LiH₂⁴⁺ as a scalene triangle: a lower bound from the local energy, built term by term

An electron moves around these fixed nuclei, with positions (x, y, z) in bohr:
  1: charge 3 at (−0.06, 0.01, 0)
  2: charge 1 at (0.76, 0.58, 0)
  3: charge 1 at (1, −0.74, 0)
E is the ground-state energy. In atomic units, without the constant repulsion between the nuclei, H = −∇²/2 + V, where V is the sum over the nuclei of −(charge)/(distance from the nucleus). Write Δ for ∇².
A variational calculation with many Gaussians gives E ≈ −6.310 (computed). The task is to prove a lower bound without a basis set.

Terms that are alike share a coefficient, and are written as sums:
  Σ is over all the nuclei
  Σ_A is over nucleus 1
  Σ_B is over nucleus 2
  Σ_C is over nucleus 3
  Σ_K is over the pair (1, 2), 1.0 apart
  Σ_L is over the pair (1, 3), 1.3 apart
  Σ_M is over the pair (2, 3), 1.3 apart
  Σ_T is over the triple (1, 2, 3)
Inside a sum, a, b and d are the electron's distances from the first, second and third nucleus. So |∇a| = 1 and Δa = 2/a, and c = ∇a·∇b is the cosine of the angle between the directions to the two nuclei. Also r² = x² + y² + z².

The local energy of φ = exp(−S) is
  W = Hφ/φ = V + ΔS/2 − |∇S|²/2.
For any state ψ, integration by parts gives ⟨ψ|H − W|ψ⟩ = ∫|∇ψ − ψ∇φ/φ|²/2 ≥ 0, so E ≥ inf W (Barta's inequality). Here S must be finite inside the region. It may have cusps, but no kink across a surface, which would add a delta function to W. W is concave in the coefficients of S, so optimizing them is a convex problem with one constraint for each configuration, and only a few constraints are active. Adding a multiple of f to S changes W at the rate Δf/2 − ∇S·∇f. It can raise the best bound by at most its coefficient times the sum of these rates, weighted by the active constraints' Lagrange multipliers. Limits are for ε → 0⁺. Where W diverges, the constraint is that its leading coefficient is not negative, and the rates are those of that coefficient. The rates use the printed coefficients. Multipliers and optimized values are only computed. The multipliers add up to 1, apart from those where W diverges, and negligible ones are left out. “Proved” means that W ≥ the bound was verified for all configurations by interval arithmetic on boxes, with 1/r as a coordinate far away, and with each pole bounded through its coefficient. Proved bounds are rounded down, and the gaps and their percentages come from the bounds and E as printed.

Start with S = α Σ_A(a) + β Σ_B(a) + γ Σ_C(a), a product of orbitals on all the nuclei. W's poles at the nuclei must not be negative, so α ≥ 3, β ≥ 1 and γ ≥ 1. But far away all the ∇a are parallel, so |∇S|² tends to at least 25, and the best bound is only −25/2. S needs each cusp only near its own nucleus.

Each new term comes from a scan of simple ones, with additive constants sized from the variational calculation. Every candidate in turn is added, with all the coefficients roughly optimized, and one is picked by how close its bound comes to the computed E, with a penalty for a long formula. The other candidates shown are sampled afterwards, favouring those that gain, but leaving out any that beat it or nearly tie. Pairs of the candidates shown are tried too, though some may be skipped. A pair is kept only if it looks clearly better than those tried that include the term picked and have no tiny coefficient. The search also tries dropping a term that it added earlier. These tries are reported only when they are adopted.

Round 1. About 320 candidates are tried for a term δf, including these:
  f = Σ_K(a/(a + b)), Δf = Σ_K(2/(a(a + b)) − 2(2 + c)/(a + b)² − 2a/(b(a + b)²) + 4a(1 + c)/(a + b)³).
  f = ln(10 Σ_A(exp(−1.5a)) + Σ_B(exp(−1.5a)) + Σ_C(exp(−1.5a))).
  f = Σ_K(b/(1 + a)), Δf = Σ_K(2/(b(1 + a)) − 2b/(a(1 + a)²) − 2c/(1 + a)² + 2b/(1 + a)³).
  f = Σ_K(ab/(1 + a + b)), Δf = Σ_K(2a/(b(1 + a + b)) + 2b/(a(1 + a + b)) + 2c/(1 + a + b) − 2a(2 + c)/(1 + a + b)² − 2b(2 + c)/(1 + a + b)² + 4ab(1 + c)/(1 + a + b)³).
  f = Σ_M((a − b)³), Δf = Σ_M(−6a²/b + 30a + 6b²/a − 30b − 12ac + 12bc).
With all the coefficients optimized again:
  f | best δ | bound
  Σ_K(a/(a + b)) | no gain (meaning under about 1% of what is left to gain)
  ln(10 Σ_A(exp(−1.5a)) + Σ_B(exp(−1.5a)) + Σ_C(exp(−1.5a))) | −2.2 | −6.42
  Σ_K(b/(1 + a)) | −1.9 | −10.01
  Σ_K(ab/(1 + a + b)) | 2.3 | −9.17
  Σ_M((a − b)³) | no gain
Keep ln(10 Σ_A(exp(−1.5a)) + Σ_B(exp(−1.5a)) + Σ_C(exp(−1.5a))), so that S = α Σ_A(a) + β Σ_B(a) + γ Σ_C(a) + δ ln(10 Σ_A(exp(−1.5a)) + Σ_B(exp(−1.5a)) + Σ_C(exp(−1.5a))).
With δ = −2.2, γ = 0.03, β = 0.06 and α = −0.15, E ≥ −6.427 is proved, which leaves a gap of 0.12 to the computed E.
At the optimum, the active constraints are:
  (1) (0.38, 0.08, 0.4), 0.60 from nucleus 1: multiplier 0.63
  (2) (−0.25, −0.03, 0), 0.19 from nucleus 1: multiplier 0.37

Round 2. About 310 candidates are tried for a term ηf, including these:
  f = Σ_K((a − b)²), Δf = Σ_K(12 − 4a/b − 4b/a − 4c).
  f = Σ_T(abd/(a + b + d)³).
  f = Σ_K(a/(1 + b)), Δf = Σ_K(2/(a(1 + b)) − 2a/(b(1 + b)²) − 2c/(1 + b)² + 2a/(1 + b)³).
  f = Σ_K(ln(a + b)), Δf = Σ_K(2/(a(a + b)) + 2/(b(a + b)) − 2(1 + c)/(a + b)²).
  f = Σ_K(ab/(1 + a + b)).
  f = Σ_T(ln(a² + b² + d²)).
One more from the sample is left out, because its weighted sum of rates is unreliable.
With all the coefficients optimized again:
  f | rates at (1), (2) | weighted sum | best η | bound
  Σ_K((a − b)²) | 2.9, −8.0 | −1.1 | −0.016 | −6.412
  Σ_T(abd/(a + b + d)³) | −0.085, 0.045 | −0.037 | −0.53 | −6.409
  Σ_K(a/(1 + b)) | −0.73, 0.80 | −0.16 | −0.28 | −6.385
  Σ_K(ln(a + b)) | −0.32, −1.2 | −0.65 | −0.083 | −6.377
  Σ_K(ab/(1 + a + b)) | −0.22, 0.78 | 0.15 | 0.22 | −6.407
  Σ_T(ln(a² + b² + d²)) | 1.9, −2.8 | 0.16 | no gain
Keep Σ_K(ln(a + b)), so that S = α Σ_A(a) + β Σ_B(a) + γ Σ_C(a) + δ ln(10 Σ_A(exp(−1.5a)) + Σ_B(exp(−1.5a)) + Σ_C(exp(−1.5a))) + η Σ_K(ln(a + b)).
With η = −0.08, δ = −2.2, γ = 0.03, β = 0.128 and α = −0.1, E ≥ −6.379 is proved, which leaves a gap of 0.069.
At the optimum, the active constraints are:
  (1) (−0.278, −0.195, 0), 0.30 from nucleus 1: multiplier 0.63
  (2) (0.37, 0.21, 0), 0.47 from nucleus 1: multiplier 0.37
  (3) (ε − 0.06, 0.01, 0), on nucleus 1: εW → α − 1.45δ + η − 3 (to three digits), multiplier 0.021

Round 3. About 310 candidates are tried for a term ζf, including these:
  f = ln(0.03 Σ_A(exp(−6a)) + Σ_B(exp(−6a)) + Σ_C(exp(−6a))).
  f = ln(Σ(1/(1 + a)²)), for which, with m for the sum, ∇m = Σ((−2/(1 + a)³)∇a), Δm = Σ(6/(1 + a)⁴ − 4/(a(1 + a)³)) and Δf = Δm/m − |∇m|²/m².
  f = Σ_L(a/(1 + b)), Δf = Σ_L(2/(a(1 + b)) − 2a/(b(1 + b)²) − 2c/(1 + b)² + 2a/(1 + b)³).
  f = Σ_L(ab/(a + b)), Δf = Σ_L(2a/(b(a + b)) + 2b/(a(a + b)) + 2c/(a + b) − 2a(2 + c)/(a + b)² − 2b(2 + c)/(a + b)² + 4ab(1 + c)/(a + b)³).
  f = Σ_L(ln(a + b)), Δf = Σ_L(2/(a(a + b)) + 2/(b(a + b)) − 2(1 + c)/(a + b)²).
With all the coefficients optimized again:
  f | rates at (1), (2), (3) | weighted sum | best ζ | bound
  ln(0.03 Σ_A(exp(−6a)) + Σ_B(exp(−6a)) + Σ_C(exp(−6a))) | 1.4, −20, −5.5 | −6.6 | −0.0016 | −6.368
  ln(Σ(1/(1 + a)²)) | 0.98, −0.94, −1.4 | 0.24 | 0.022 | −6.372
  Σ_L(a/(1 + b)) | 0.045, −0.19, 0.44 | −0.033 | −0.26 | −6.371
  Σ_L(ab/(a + b)) | −0.28, −0.46, 1.0 | −0.33 | −0.022 | −6.370
  Σ_L(ln(a + b)) | −0.80, 0.22, 0.77 | −0.41 | −0.064 | −6.354
Keep Σ_L(ln(a + b)), so that S = α Σ_A(a) + β Σ_B(a) + γ Σ_C(a) + δ ln(10 Σ_A(exp(−1.5a)) + Σ_B(exp(−1.5a)) + Σ_C(exp(−1.5a))) + η Σ_K(ln(a + b)) + ζ Σ_L(ln(a + b)).
With ζ = −0.07, η = −0.06, δ = −2.2, γ = 0.08, β = 0.11 and α = −0.069, E ≥ −6.356 is proved, which leaves a gap of 0.046.
At the optimum, the active constraints are:
  (1) (0.33, 0.09, 0.58), 0.70 from nucleus 1: multiplier 0.91
  (2) (−0.37, −0.17, 0), 0.36 from nucleus 1: multiplier 0.09
  (3) (ε − 0.06, 0.01, 0), on nucleus 1: εW → α − 1.45δ + η + 0.77ζ − 3 (to three digits), multiplier 1.4

Round 4. About 310 candidates are tried for a term κf, including these:
  f = ln(Σ(1/(0.2 + a)²)), for which, with m for the sum, ∇m = Σ((−2/(0.2 + a)³)∇a), Δm = Σ(6/(0.2 + a)⁴ − 4/(a(0.2 + a)³)) and Δf = Δm/m − |∇m|²/m².
  f = ln(Σ(exp(−6a))), for which, with m for the sum, ∇m = Σ((−6 exp(−6a))∇a), Δm = Σ((36 − 12/a) exp(−6a)) and Δf = Δm/m − |∇m|²/m².
  f = x²/(0.5 + r²)², Δf = 2/(0.5 + r²)² − 28x²/(0.5 + r²)³ + 24r²x²/(0.5 + r²)⁴.
  f = Σ_K(ab/(a + b)), Δf = Σ_K(2a/(b(a + b)) + 2b/(a(a + b)) + 2c/(a + b) − 2a(2 + c)/(a + b)² − 2b(2 + c)/(a + b)² + 4ab(1 + c)/(a + b)³).
  f = Σ_K((a − b)³), Δf = Σ_K(−6a²/b + 30a + 6b²/a − 30b − 12ac + 12bc).
  f = ln(Σ_A(exp(−3a)) + 0.2 Σ_B(exp(−3a)) + Σ_C(exp(−3a))).
With all the coefficients optimized again:
  f | rates at (1), (2), (3) | weighted sum | best κ | bound
  ln(Σ(1/(0.2 + a)²)) | 3.3, 5.0, −9.6 | −10 | −0.0012 | −6.350
  ln(Σ(exp(−6a))) | 12, 2.7, −6.0 | 2.8 | 0.0031 | −6.348
  x²/(0.5 + r²)² | 0.096, −5.1, 0 | −0.37 | −0.0028 | −6.354
  Σ_K(ab/(a + b)) | −0.66, −0.59, 1.0 | 0.75 | 0.0060 | −6.351
  Σ_K((a − b)³) | −0.94, 6.1, 3.0 | 3.9 | 0.0041 | −6.344
  ln(Σ_A(exp(−3a)) + 0.2 Σ_B(exp(−3a)) + Σ_C(exp(−3a))) | 4.66, 1.60, −2.91 | 0.31 | 0.056 | −6.336
Keep ln(Σ_A(exp(−3a)) + 0.2 Σ_B(exp(−3a)) + Σ_C(exp(−3a))), so that S = α Σ_A(a) + β Σ_B(a) + γ Σ_C(a) + δ ln(10 Σ_A(exp(−1.5a)) + Σ_B(exp(−1.5a)) + Σ_C(exp(−1.5a))) + η Σ_K(ln(a + b)) + ζ Σ_L(ln(a + b)) + κ ln(Σ_A(exp(−3a)) + 0.2 Σ_B(exp(−3a)) + Σ_C(exp(−3a))).
With κ = 0.056, ζ = −0.065, η = −0.065, δ = −2.5, γ = 0.071, β = 0.101 and α = −0.339, E ≥ −6.338 is proved, which leaves a gap of 0.028.
At the optimum, the active constraints are:
  (1) (0.11, 0.06, 0.55), 0.58 from nucleus 1: multiplier 0.65
  (2) (−0.379, −0.08, 0), 0.33 from nucleus 1: multiplier 0.18
  (3) (0.24, 0.11, 0), 0.32 from nucleus 1: multiplier 0.1
  (4) (0.59, −0.28, 0), 0.62 from nucleus 3: multiplier 0.07
  (5) (ε − 0.06, 0.01, 0), on nucleus 1: εW → α − 1.45δ + η + 0.77ζ − 2.91κ − 3 (to three digits), multiplier 0.96

Round 5. About 310 candidates are tried for a term νf, including these:
  f = Σ_M((a − b)²), Δf = Σ_M(12 − 4a/b − 4b/a − 4c).
  f = Σ_K(1/(a + b)), Δf = Σ_K(−2/(a(a + b)²) − 2/(b(a + b)²) + 4(1 + c)/(a + b)³).
  f = Σ_L((a − b)²), Δf = Σ_L(12 − 4a/b − 4b/a − 4c).
  f = Σ_L((a − b)²/(a + b)²), Δf = Σ_L(4(a − b)/(a(a + b)²) − 4(a − b)/(b(a + b)²) + 4(1 − c)/(a + b)² − 4(a − b)²/(a(a + b)³) − 4(a − b)²/(b(a + b)³) + 12(1 + c)(a − b)²/(a + b)⁴).
  f = Σ_M(ab/(0.1 + a + b)), Δf = Σ_M(2a/(b(0.1 + a + b)) + 2b/(a(0.1 + a + b)) + 2c/(0.1 + a + b) − 2a(2 + c)/(0.1 + a + b)² − 2b(2 + c)/(0.1 + a + b)² + 4ab(1 + c)/(0.1 + a + b)³).
  f = Σ_L(a/(a + b)), Δf = Σ_L(2/(a(a + b)) − 2(2 + c)/(a + b)² − 2a/(b(a + b)²) + 4a(1 + c)/(a + b)³).
  f = Σ_M(a/(0.5 + b)), Δf = Σ_M(2/(a(0.5 + b)) − 2a/(b(0.5 + b)²) − 2c/(0.5 + b)² + 2a/(0.5 + b)³).
With all the coefficients optimized again:
  f | rates at (1), (2), (3), (4), (5) | weighted sum | best ν | bound
  Σ_M((a − b)²) | 1.2, 1.1, 0.32, 1.4, 0 | 1.1 | 0.0040 | −6.3336
  Σ_K(1/(a + b)) | 1.2, 1.8, −4.1, 0.85, −1.0 | −0.21 | −0.056 | −6.3295
  Σ_L((a − b)²) | 3.1, −3.3, 5.0, 2.9, −2.6 | −0.37 | no gain
  Σ_L((a − b)²/(a + b)²) | 1.4, 1.2, 1.8, 1.6, −3.1 | −1.6 | −0.00033 | −6.3361
  Σ_M(ab/(0.1 + a + b)) | −0.21, −1.1, 1.4, 0.89, 0 | −0.13 | −0.042 | −6.3335
  Σ_L(a/(a + b)) | −0.57, −0.25, −0.15, −1.9, 0.77 | 0.18 | no gain
  Σ_M(a/(0.5 + b)) | 0.053, −0.57, 2.0, −1.3, 0 | 0.041 | 0.0099 | −6.3361
Keep Σ_K(1/(a + b)), so that S = α Σ_A(a) + β Σ_B(a) + γ Σ_C(a) + δ ln(10 Σ_A(exp(−1.5a)) + Σ_B(exp(−1.5a)) + Σ_C(exp(−1.5a))) + η Σ_K(ln(a + b)) + ζ Σ_L(ln(a + b)) + κ ln(Σ_A(exp(−3a)) + 0.2 Σ_B(exp(−3a)) + Σ_C(exp(−3a))) + ν Σ_K(1/(a + b)).
With ν = −0.056, κ = 0.06, ζ = −0.07, η = −0.15, δ = −2.53, γ = 0.0758, β = 0.1323 and α = −0.337, E ≥ −6.3305 is proved, which leaves a gap of 0.021.

In all, S = −0.337 Σ_A(a) + 0.1323 Σ_B(a) + 0.0758 Σ_C(a) − 2.53 ln(10 Σ_A(exp(−1.5a)) + Σ_B(exp(−1.5a)) + Σ_C(exp(−1.5a))) − 0.15 Σ_K(ln(a + b)) − 0.07 Σ_L(ln(a + b)) + 0.06 ln(Σ_A(exp(−3a)) + 0.2 Σ_B(exp(−3a)) + Σ_C(exp(−3a))) − 0.056 Σ_K(1/(a + b))
gives E ≥ −6.3305. The gap is 0.32% of the binding energy, −E.